Intermediate Hamiltonians for the cosh potential in two dimensions

In the continuum in two dimensions, H = −∇² + V(r) (ħ = 1, mass ½), with V(r) = 0.5 cosh(r). Bound the lowest level E with |m| = 1 and with |m| = 2, by splitting off a solvable harmonic Hamiltonian H₀ and projecting the rest on N functions. Errors, in brackets, are relative to the kinetic energy.

Bounds are rounded outwards (lower ones down, upper ones up). Errors come from the printed numbers.

Write H = H₀ + W with W > 0. By Cauchy–Schwarz, W ≥ Σ|i⟩(B⁻¹)ᵢⱼ⟨j| for any N functions, where Bᵢⱼ = ⟨i|1/W|j⟩. Bazley takes H₀'s lowest eigenstates, so the levels are bounded below by those of an N×N matrix, but capped at the first level of H₀ that is left out. Ritz's upper bound uses ⟨i|W|j⟩ in place of B⁻¹. Integrals and eigenvalues are enclosed in interval arithmetic, and errors are measured from the middle of a validated node count's interval. The tables give that matrix's lowest eigenvalue (the lower end of its enclosure), the cap, and the resulting bounds.

For |m| = 1, 2.91576577 < E < 2.91576578, with a kinetic energy near 1.39, and the next level is between 6.002566 and 6.002568, with a kinetic energy near 3.37. The base potential 0.36 + 0.36r² leaves W = 0.5 cosh(r) − 0.36(1 + r²). H₀'s levels begin 2.76, 5.16 and 7.56, and its first two reduced radial functions are r^(3/2) e^(−3r²/10) and (1 − 3r²/10)r^(3/2) e^(−3r²/10). In the first, ⟨1/W⟩ ≈ 43.3242, whose inverse 0.0230818 replaces ⟨W⟩ ≈ 0.210596. For N = 2, with normalized functions, B ≈ [[43.32423, 18.22662], [18.22662, 12.58099]] and B⁻¹ ≈ [[0.0591067, −0.0856305], [−0.0856305, 0.203542]].
N | matrix's lowest | cap | lower | Ritz | lower, next level
1 | 2.783 | 5.16 | 2.78 (9.8%) | 2.971 (4.0%) | 5.16 (25%)
2 | 2.8162 | 7.56 | 2.816 (7.2%) | 2.9203 (0.33%) | 5.36 (19%)
3 | 2.908596 | 9.96 | 2.9085 (0.52%) | 2.9176 (0.13%) | 5.86 (4.2%)
4 | 2.915327 | 12.36 | 2.91532 (0.032%) | 2.915831 (0.0047%) | 5.914 (2.6%)
6 | 2.9157504 | 17.16 | 2.915750 (0.0011%) | 2.9157738 (0.00058%) | 6.00164 (0.028%)

Lowering the base to 0.36r² − 3.2 makes W more nearly constant, but lowers the caps. In its lowest state, ⟨1/W⟩ ≈ 0.2684997, whose inverse 3.72440 replaces ⟨W⟩ ≈ 3.77060. For N = 2, with normalized functions, B ≈ [[0.268500, 0.0200619], [0.0200619, 0.221712]] and B⁻¹ ≈ [[3.74975, −0.339301], [−0.339301, 4.54106]].
N | matrix's lowest | cap | lower | Ritz | lower, next level
1 | 2.92440 | 1.6 | 1.60 (95%) | 2.971 (4.0%) | 1.60 (131%)
2 | 2.91407 | 4 | 2.9140 (0.13%) | 2.9203 (0.33%) | 4.00 (59%)
3 | 2.915008 | 6.4 | 2.91500 (0.055%) | 2.9176 (0.13%) | 5.9977 (0.14%)
4 | 2.9157386 | 8.8 | 2.915738 (0.0020%) | 2.915831 (0.0047%) | 5.9979 (0.14%)
6 | 2.91576208 | 13.6 | 2.9157620 (0.00027%) | 2.9157738 (0.00058%) | 6.002490 (0.0023%)
The cap sets the lower bound on E at N = 1.
The lowered base gives the better lower bound on E at N = 2, 3, 4 and 6.

For |m| = 2, 4.2939070 < E < 4.2939071, with a kinetic energy near 2.23, and the next level is between 7.670700 and 7.670702, with a kinetic energy near 4.46. With the base 0.36 + 0.36r², H₀'s levels begin 3.96, 6.36 and 8.76, and its first two reduced radial functions are r^(5/2) e^(−3r²/10) and (1 − r²/5)r^(5/2) e^(−3r²/10). In the first, ⟨1/W⟩ ≈ 30.43606, whose inverse 0.0328558 replaces ⟨W⟩ ≈ 0.516749. For N = 2, with normalized functions, B ≈ [[30.4361, 25.1906], [25.1906, 24.0097]] and B⁻¹ ≈ [[0.249593, −0.261869], [−0.261869, 0.316399]].
N | matrix's lowest | cap | lower | Ritz | lower, next level
1 | 3.993 | 6.36 | 3.99 (14%) | 4.48 (8.3%) | 6.36 (29%)
2 | 4.182 | 8.76 | 4.18 (5.1%) | 4.2978 (0.17%) | 6.70 (22%)
3 | 4.2694 | 11.16 | 4.269 (1.1%) | 4.2978 (0.17%) | 7.53 (3.2%)
4 | 4.293388 | 13.56 | 4.29338 (0.024%) | 4.29443 (0.023%) | 7.53 (3.2%)
6 | 4.293795 | 18.36 | 4.29379 (0.0052%) | 4.293931 (0.0011%) | 7.6695 (0.027%)

Lowering the base to 0.36r² − 3.2 makes W more nearly constant, but lowers the caps. In its lowest state, ⟨1/W⟩ ≈ 0.254314, whose inverse 3.93215 replaces ⟨W⟩ ≈ 4.07675. For N = 2, with normalized functions, B ≈ [[0.254314, 0.0352033], [0.0352033, 0.199313]] and B⁻¹ ≈ [[4.03069, −0.711914], [−0.711914, 5.14297]].
N | matrix's lowest | cap | lower | Ritz | lower, next level
1 | 4.3321 | 2.8 | 2.80 (67%) | 4.48 (8.3%) | 2.80 (109%)
2 | 4.29188 | 5.2 | 4.2918 (0.094%) | 4.2978 (0.17%) | 5.20 (55%)
3 | 4.29208 | 7.6 | 4.2920 (0.086%) | 4.2978 (0.17%) | 7.600 (1.6%)
4 | 4.293745 | 10 | 4.29374 (0.0075%) | 4.29443 (0.023%) | 7.6656 (0.11%)
6 | 4.2938899 | 14.8 | 4.293889 (0.00081%) | 4.293931 (0.0011%) | 7.67030 (0.0090%)
The cap sets the lower bound on E at N = 1.
The lowered base gives the better lower bound on E at N = 2, 3, 4 and 6.